Rydberg blockade on a triangulated polyhedron with 9 vertices, at detuning Δ = 0.5

Among 9 atoms, the blockaded pairs are the path 1–2–…–9, 1–3, 1–4, 1–5, 2–5, 2–6, 3–6, 4–6, 4–7, 4–8, 5–8, 5–9, 6–9, 7–9. No such pair may be doubly excited. In units of half the Rabi frequency, H = −Σ σˣᵢ − Δk on the allowed configurations, where k counts excited atoms and Δ = 0.5. Bound the lowest energy E₀.

Bounds, including those on Hψ/ψ, ⟨k⟩ and the cliques' levels, are rounded outwards (lower ones down, upper ones up). Widths come from the printed bounds.

Keeping the blockade only inside the cliques {1,2,3}, {4,6,7}, {5,8,9} enlarges the space, which can only lower the energy. Each clique is then a superatom whose drive grows as √size, with lowest level −(0.5 + √(0.25 + 4×3))/2 = −2, so E₀ ≥ −3×2 = −6.

Off-diagonal elements are ≤ 0, so E₀ ≥ min Hψ/ψ for any ψ > 0 (Barta). The N(k) configurations with k excitations leave at most F(k) atoms free to be excited. Take ψ = 0.67ᵏ. Then Hψ/ψ (last column) is lowest for an excited set that leaves the most free:
k | N | such a set | its free atoms | F | −k/0.67 − 0.5k − 0.67F ≥
0 | 1 | {} | {1…9} | 9 | −6.03
1 | 9 | {1} | {6,7,8,9} | 4 | −4.68
2 | 15 | {1,6} | {8} | 1 | −4.66
3 | 3 | {1,6,8} | {} | 0 | −5.98
So this ψ gives E₀ ≥ −6.03. From above, ψ = 0.6ᵏ weights the rows by N×0.36ᵏ ≈ 1, 3.24, 1.94, 0.140. The unrounded weights give ⟨k⟩ ≥ 1.193, so E₀ ≤ −(0.5 + 2/0.6)⟨k⟩ ≤ −4.57.

Now let ψ be any function of k. Barta gives E₀ ≥ −4.94 if every ratio r(k) = ψ(k+1)/ψ(k) has F(k)r(k) ≤ 4.94 − 0.5k − k/r(k−1). Rounding each down:
  r(0) = 4.94/9 → 0.548
  r(1) = (4.94 − 0.5 − 1/0.548)/4 → 0.653
  r(2) = (4.94 − 1 − 2/0.653)/1 → 0.877
and finally 4.94 − 1.5 − 3/0.877 ≈ 0.019 ≥ 0. This is a tridiagonal eigenproblem with squared off-diagonals (k+1)F(k) = 9, 8, 3. Rayleigh's upper bound replaces F(k) by its mean (k+1)N(k+1)/N(k), giving 9, 2²×15/9 ≈ 6.67, 3²×3/15 ≈ 1.80.

Barta's and Rayleigh's bounds, each optimized separately, with parameters counted after symmetry and widths relative to the 3.18144 that driving provably gains below −1.5:
  ψ(k), from the two tridiagonal eigenvalues (3 parameters): [−4.9357, −4.6282], 9.7%
  a factor per excited atom (2 parameters): [−6.0001, −4.6012], 44%
  × a function of k (4 parameters): [−4.9357, −4.6426], 9.2%
  × a factor per free atom (6 parameters): [−4.68145, −4.68144], <0.001%
  eigenvector (all 28 configurations): [−4.68145, −4.68144]

Eigenvectors also give E₀ ≥ −4.3751 at Δ = 0.25 and −5.0206 at 0.75. By concavity in Δ, the ground state's ⟨k⟩ lies between 4(4.68144 − 4.3751) = 1.22536 and 4(5.0206 − 4.68144) = 1.35664.